Thermal magnetization of the spin-½ anisotropic XY antiferromagnet in a field on the square lattice at T = 10

The infinite square lattice has a site at each integer (x,y). Bonds join sites that differ by (1,0) or (0,1). Each site has Pauli matrices X, Y, Z, and H is the sum of 2 XᵢXⱼ + YᵢYⱼ over bonds and −2 Zᵢ over sites. Bound ⟨Z₁⟩, where spin 1 is on the site at (0,0), in any equilibrium state at temperature T = 10 that has all of H's symmetries.

Bounds are rounded outwards (lower ones down, upper ones up), unless marked "about". Gaps come from the printed numbers.

In equilibrium no local operator a can lower the free energy, which gives the energy–entropy balance ⟨a†[H,a]⟩/T ≥ ⟨a†a⟩ ln(⟨a†a⟩/⟨aa†⟩). The right side is convex, and so at least its tangent (1 + t)⟨a†a⟩ − c⟨aa†⟩ whenever c ≥ eᵗ.

Number the nearby sites 2 = (1,0), 3 = (−1,0), 4 = (0,1), 5 = (0,−1), 6 = (2,0), 7 = (1,1), 8 = (1,−1). Then [H, X₁] = −2iZ₁Y₂ − 2iZ₁Y₃ − 2iZ₁Y₄ − 2iZ₁Y₅ − 4iY₁ and [H, Z₁] = −4iY₁X₂ − 4iY₁X₃ + 2iX₁Y₂ + 2iX₁Y₃ − 4iY₁X₄ − 4iY₁X₅ + 2iX₁Y₄ + 2iX₁Y₅, and so on. Symmetry, with complex conjugation, reduces the averages needed below to m₁ = ⟨Z₁⟩, m₂ = ⟨X₁X₂⟩, m₃ = ⟨Y₁Y₂⟩ and m₄ = ⟨Z₁Z₂⟩. Each inequality is scaled to whole numbers.

For a lower bound:
a = X₂ + iY₂ has ⟨a†a⟩ = 2 − 2m₁, ⟨aa†⟩ = 2 + 2m₁ and ⟨a†[H,a]⟩ = −8 + 8m₁ − 16m₂ − 8m₃, and with t = 1/2, c = 5/3 gives −7 + 107m₁ − 24m₂ − 12m₃ ≥ 0.
As no m exceeds 1 in size, m₁ ≥ −29/107, about −0.271.

For an upper bound:
a = X₂ − iY₂ has ⟨a†a⟩ = 2 + 2m₁, ⟨aa†⟩ = 2 − 2m₁ and ⟨a†[H,a]⟩ = 8 + 8m₁ − 16m₂ − 8m₃, and with t = 1, c = 11/4 gives 23 − 87m₁ − 16m₂ − 8m₃ ≥ 0.
The positive operator (1 + X₁X₃)(1 + Y₁Y₃) gives 1 + m₂ + m₃ − m₄ ≥ 0.
The positive operator (1 − Z₃)(1 − Z₁) gives 1 − 2m₁ + m₄ ≥ 0.
Added with weights 1, 7, 7, these make 37 − 101m₁ − 9m₂ − m₃ ≥ 0. As no m exceeds 1 in size, m₁ ≤ 47/101, about 0.465.

Imposing this for every a on k connected sites, at 12 equally spaced t up to ±1.1, with stationarity and positive density matrices on k + 1 sites, is a semidefinite program. Gaps are relative to the last interval's midpoint, 0.178.
k | shapes of k sites | unknown averages | m₁ ≥ | m₁ ≤ | gap | time
1 | 1 | 4 | −0.187 | 0.416 | 339% | 0.07 s
2 | 1 | 20 | 0.067 | 0.285 | 122% | 0.1 s
3 | 2 | 127 | 0.100 | 0.256 | 88% | 3 s

At k = 3, the range is [−0.986, 0.986] without the balance inequalities, [0.079, 0.463] with only the negative t, [0.096, 0.256] with only the positive t, and [0.095, 0.260] with four t up to ±0.9. Leaving out stationarity gives [0.098, 0.258]. At other temperatures, with the t spaced to suit, it is [0.045, 0.055] at T = 40, [0.078, 0.118] at T = 20, [0.029, 0.472] at T = 5 and [−0.029, 0.662] at T = 5/2.